Bottom of the lowest band, from local energies, in a hexagonal lattice with space group P6₃mc

A particle in the infinite continuum has H = −∇² + V, where

V = −0.6 C₁ + 0.3 C₂
C₁ = sin 2z
C₂ = [sin x − sin y − sin(x − y)] sin z

The coordinates are the phases bᵢ·r of the cell's reciprocal basis, so ∇² = ∂x² + ∂x∂y + ∂y² + 0.25∂z², with energies in units of ħ²b₁²/2m. Reciprocal vectors G = (h, j, l) have integer entries, and |G|² = h² + hj + j² + 0.25l². Bound the least energy E₀, which is measured from V's mean.

Bounds and percentage ranges are rounded outwards (lower limits down, upper ones up). Percentages come from the printed numbers.

Term by term V ≥ −(0.6×1 + 0.3×3) = −1.5, and subdividing the cell proves V ≥ v = −1.21. To improve on E₀ ≥ −1.21, write H = (∇ + ∇S)†·(∇ + ∇S) + ε, with S real and periodic. Here ε = V + ∇²S − |∇S|² is the local energy of exp(−S). The first term is nonnegative and annihilates exp(−S), so min ε ≤ E₀ ≤ max ε (Barta).

Build S from C₁ and C₂. Each symmetrized wave C below has −∇²C = tC, so its coefficient in ∇Cᵢ·∇Cⱼ is that in CᵢCⱼ times (tᵢ + tⱼ − t)/2.

wave | t | size at most
C₁ | 1 | 1
C₂ | 1.25 | 3
C₃ = cos x + cos y + cos(x − y) | 1 | 3
C₄ = cos 2z | 1 | 1
C₅ = [sin x − sin y − sin(x − y)] cos z | 1.25 | 3
C₆ = [cos x + cos y + cos(x − y)] cos 2z | 2 | 3
C₇ = cos(2x − y) + cos(x − 2y) + cos(x + y) | 3 | 3
C₈ = [sin x − sin y − sin(x − y)] cos 3z | 3.25 | 3
C₉ = cos 2x + cos 2y + cos(2x − 2y) | 4 | 3
C₁₀ = [cos(2x − y) + cos(x − 2y) + cos(x + y)] cos 2z | 4 | 3
C₁₁ = cos 4z | 4 | 1
C₁₂ = [cos 2x + cos 2y + cos(2x − 2y)] cos 2z | 5 | 3

C₁² = 1/2 − (1/2) C₁₁, so |∇C₁|² = 1/2 + (1/2) C₁₁
C₁C₂ = (1/2) C₅ − (1/2) C₈, so ∇C₁·∇C₂ = (1/4) C₅ + (1/4) C₈
C₂² = 3/4 − (1/2) C₃ − (3/4) C₄ + (1/2) C₆ + (1/2) C₇ − (1/4) C₉ − (1/2) C₁₀ + (1/4) C₁₂, so |∇C₂|² = 15/16 − (3/8) C₃ − (9/16) C₄ + (1/8) C₆ − (1/8) C₇ + (3/16) C₉ + (3/8) C₁₀ − (5/16) C₁₂

For S = s₁C₁ + s₂C₂, ε has mean −0.5 s₁² − 0.9375 s₂², and its terms include C₁ times −0.6 − s₁ and C₂ times 0.3 − 1.25 s₂.

The coefficients −0.6 and 0.24 would make ∇²S cancel V. Tuned for a term-by-term estimate, S = −0.14 C₁ + 0.24 C₂ gives
ε = −0.0638 − 0.46 C₁ + 0.0216 C₃ + 0.0324 C₄ + 0.0168 C₅ − 0.0072 C₆ + 0.0072 C₇ + 0.0168 C₈ − 0.0108 C₉ − 0.0216 C₁₀ − 0.0098 C₁₁ + 0.018 C₁₂.
The waves add up to at most 0.8622 in size, so E₀ ≥ −0.926.

Tuned for the true minimum, S = −0.28 C₁ + 0.23 C₂ gives
ε = −0.08879375 − 0.32 C₁ + 0.0125 C₂ + 0.0198375 C₃ + 0.02975625 C₄ + 0.0322 C₅ − 0.0066125 C₆ + 0.0066125 C₇ + 0.0322 C₈ − 0.00991875 C₉ − 0.0198375 C₁₀ − 0.0392 C₁₁ + 0.01653125 C₁₂.
Subdivision proves −0.464 ≤ ε ≤ 0.33 everywhere.

Since min ε is concave in S, it can be maximized numerically, and then proved by subdivision. The listed waves join S in order of their terms' sizes in the last ε above. The shortfall is measured from the upper end of −0.2170 ≤ E₀ ≤ −0.2169, which Ritz's method and a Schur complement give in 794 fully symmetric functions (the ground state is positive, so it has that symmetry).

waves in S | rounded coefficients of C₁, C₂ | E₀ ≥ | relative shortfall | time
C₁ and C₂ | −0.28, 0.23 | −0.464 | 114% | 68 ms
+ C₅, C₈ | −0.36, 0.18 | −0.385 | 78% | 0.2 s
+ C₃, C₁₀, C₁₂ | −0.41, 0.23 | −0.315 | 45% | 0.5 s
+ C₄, C₆, C₇, C₉, C₁₁ | −0.49, 0.22 | −0.257 | 18% | 0.6 s
+ 12 more from the previous row's ε | −0.53, 0.23 | −0.237 | 9.3% | 1.0 s

Add one wave to C₁ and C₂ and optimize again, for six of the ten others. C₃ with a rounded coefficient of 0.054 gives E₀ ≥ −0.387 (removing 31% of the shortfall), C₅ with 0.025 gives −0.385 (32%), C₈ with 0.012 gives −0.387 (31%), C₁₀ with −0.011 gives −0.377 (35%), C₁₁ with −0.033 gives −0.404 (24%) and C₁₂ with 0.0075 gives −0.419 (18%).

Second-order perturbation theory gives −0.6²×(1/2)/1 − 0.3²×(3/4)/1.25 ≈ −0.2340, which is provably too low, by 7.8% to 7.9% of |E₀|.